Anticommuting sets for a compass model in a field on an infinite diamond chain

Each site has a spin ½ with Pauli matrices X, Y, Z, and a string is a product of these. H is the sum of h over all shifts of the site numbers by multiples of 3. Enclose the ground-state energy per cell, e₀, for
  (a) h = −4Z₁Z₂ − 4X₁X₃ − 2Z₂Z₃ − 2X₂X₄ − 2Y₃Y₄ − X₁ − X₂ − X₃
  (b) h = −4Z₁Z₂ − 4Z₁Z₃ − 3X₂X₃ − 4X₂X₄ − 4Y₃Y₄ − 2Y₁ − 2Y₂ − 2Y₃

Bounds are rounded outwards (lower ones down, upper ones up). Percentages come from the rounded numbers as printed.

(a) Giving each term its own lowest eigenvalue, e₀ ≥ −17. After averaging the state over shifts, a string and its shifts have the same mean. These terms anticommute:
  Z₁Z₂ with X₁X₃, X₂X₄, X₁, X₂
  X₁X₃ with Z₂Z₃, Y₃Y₄
  Z₂Z₃ with X₂X₄, Y₃Y₄, X₂, X₃
  X₂X₄ with Y₃Y₄, Z₄Z₅
  Y₃Y₄ with X₃, Z₄Z₅, X₄X₆, X₄
A sum Σ aP of mutually anticommuting strings squares to Σ a², so it is at least −√(Σ a²). Splitting the terms into such groups,
  −2Z₂Z₃ − 2X₂X₄ ≥ −√(4 + 4) = −2√2
  −2Y₃Y₄ − 4Z₄Z₅ − 4X₄X₆ ≥ −√(4 + 16 + 16) = −6
  −X₁ − X₂ − X₃ ≥ −3 (term by term)
and e₀ ≥ −9 − 2√2 ≥ −11.8285.

Putting a = ⟨P⟩ gives Σ⟨P⟩² ≤ 1 on any such set. These inequalities can be added with weights, even where the sets overlap. The weighted sets
  1 × {Z₁Z₂, X₂}
  2 × {X₁X₃, Z₂Z₃, Y₃Y₄}
  1 × {Z₂Z₃, Y₃Y₄, X₃}
  2 × {X₂X₄, Y₃Y₄, Z₄Z₅}
  1 × {Y₃Y₄, Z₄Z₅, X₄}
  2 × {Y₃Y₄, Z₄Z₅, X₄X₆}
add up to 6⟨Z₁Z₂⟩² + 4⟨X₁X₃⟩² + 3⟨Z₂Z₃⟩² + 2⟨X₂X₄⟩² + 8⟨Y₃Y₄⟩² + ⟨X₁⟩² + ⟨X₂⟩² + ⟨X₃⟩² ≤ 9. By Cauchy–Schwarz, with each squared coupling divided by its coefficient in that sum,
  ⟨h⟩² ≤ 9·(16/6 + 16/4 + 4/3 + 4/2 + 4/8 + 1 + 1 + 1) = 243/2,
so e₀ ≥ −9√6/2 ≥ −11.0228.

For an upper bound, start from the state with X₁ = X₂ = X₃ = 1, repeated every three sites. With c = cos θ and s = sin θ, U = exp(iθG/2) has U†PU = cP + i·sPG if P anticommutes with G. Apply U, with all its repeats, in turn for
  G = Z₁Y₂, c₁ = 12/13, s₁ = 5/13
  G = Z₂Y₃, c₂ = 24/25, s₂ = 7/25
  G = Y₃Z₄, c₃ = 40/41, s₃ = −9/41
Only products of the fixed strings have nonzero means in the starting state, so ⟨Z₁Z₂⟩ = s₁ = 5/13, ⟨X₁X₃⟩ = c₁c₂c₃² = 18432/21853, ⟨Z₂Z₃⟩ = s₂c₃ = 56/205, ⟨X₂X₄⟩ = c₁²c₂c₃ = 27648/34645, ⟨Y₃Y₄⟩ = −c₁s₃ = 108/533, ⟨X₁⟩ = c₁c₃ = 480/533, ⟨X₂⟩ = c₁c₂ = 288/325, ⟨X₃⟩ = c₂c₃ = 192/205. This gives ⟨h⟩ = −4·(5/13) − 4·(18432/21853) − 2·(56/205) − 2·(27648/34645) − 2·(108/533) − 480/533 − 288/325 − 192/205 ≤ −10.1832.

Hence −11.0228 ≤ e₀ ≤ −10.1832, a gap of 8.2% of the trial energy's depth below the spectrum's mean (at 0). A ring of 12 sites gives −10.278 (uncertified).

(b) Term by term, e₀ ≥ −25. These terms anticommute:
  Z₁Z₂ with X₂X₃, X₂X₄, Y₁, Y₂
  Z₁Z₃ with X₂X₃, Y₃Y₄, Y₁, Y₃
  X₂X₃ with Y₃Y₄, Y₂, Y₃
  X₂X₄ with Y₃Y₄, Y₂, Z₄Z₅, Z₄Z₆, Y₄
  Y₃Y₄ with Z₄Z₅, Z₄Z₆
Grouping the terms,
  −4Z₁Z₂ − 2Y₂ − 3X₂X₃ ≥ −√(16 + 4 + 9) = −√29
  −4X₂X₄ − 4Y₃Y₄ − 4Z₄Z₆ ≥ −√(16 + 16 + 16) = −4√3
  −2Y₁ − 2Y₃ ≥ −4 (term by term)
and e₀ ≥ −4 − 4√3 − √29 ≥ −16.3134.

The weighted sets
  2 × {Z₁Z₂, X₂X₃, Y₂}
  2 × {Z₁Z₃, X₂X₃, Y₃}
  3 × {X₂X₄, Y₃Y₄, Z₄Z₅}
  1 × {X₂X₄, Y₃Y₄, Z₄Z₆}
  2 × {X₂X₄, Z₄Z₆, Y₄}
add up to 5⟨Z₁Z₂⟩² + 5⟨Z₁Z₃⟩² + 4⟨X₂X₃⟩² + 6⟨X₂X₄⟩² + 4⟨Y₃Y₄⟩² + 2⟨Y₁⟩² + 2⟨Y₂⟩² + 2⟨Y₃⟩² ≤ 10. By Cauchy–Schwarz,
  ⟨h⟩² ≤ 10·(16/5 + 16/5 + 9/4 + 16/6 + 16/4 + 4/2 + 4/2 + 4/2) = 1279/6,
so e₀ ≥ −14.6003.

For an upper bound, start from the state with Y₁ = Y₂ = Y₃ = 1, repeated every three sites. Apply U, with all its repeats, in turn for
  G = Z₂X₄, c₁ = 15/17, s₁ = 8/17
  G = X₁Z₂, c₂ = 12/13, s₂ = −5/13
  G = X₁Z₃, c₃ = 12/13, s₃ = −5/13
Then ⟨Z₁Z₂⟩ = −c₁s₂c₃ = 900/2873, ⟨Z₁Z₃⟩ = −c₁c₂s₃ = 900/2873, ⟨X₂X₃⟩ = c₁s₂s₃ = 375/2873, ⟨X₂X₄⟩ = s₁c₂ = 96/221, ⟨Y₃Y₄⟩ = c₁c₂c₃² = 25920/37349, ⟨Y₁⟩ = c₁c₂c₃ = 2160/2873, ⟨Y₂⟩ = c₁c₂ = 180/221, ⟨Y₃⟩ = c₃ = 12/13. This gives ⟨h⟩ = −4·(900/2873) − 4·(900/2873) − 3·(375/2873) − 4·(96/221) − 4·(25920/37349) − 2·(2160/2873) − 2·(180/221) − 2·(12/13) ≤ −12.3899.

Hence −14.6003 ≤ e₀ ≤ −12.3899, a gap of 18% of the trial energy's depth below the spectrum's mean (at 0). A ring of 12 sites gives −12.802.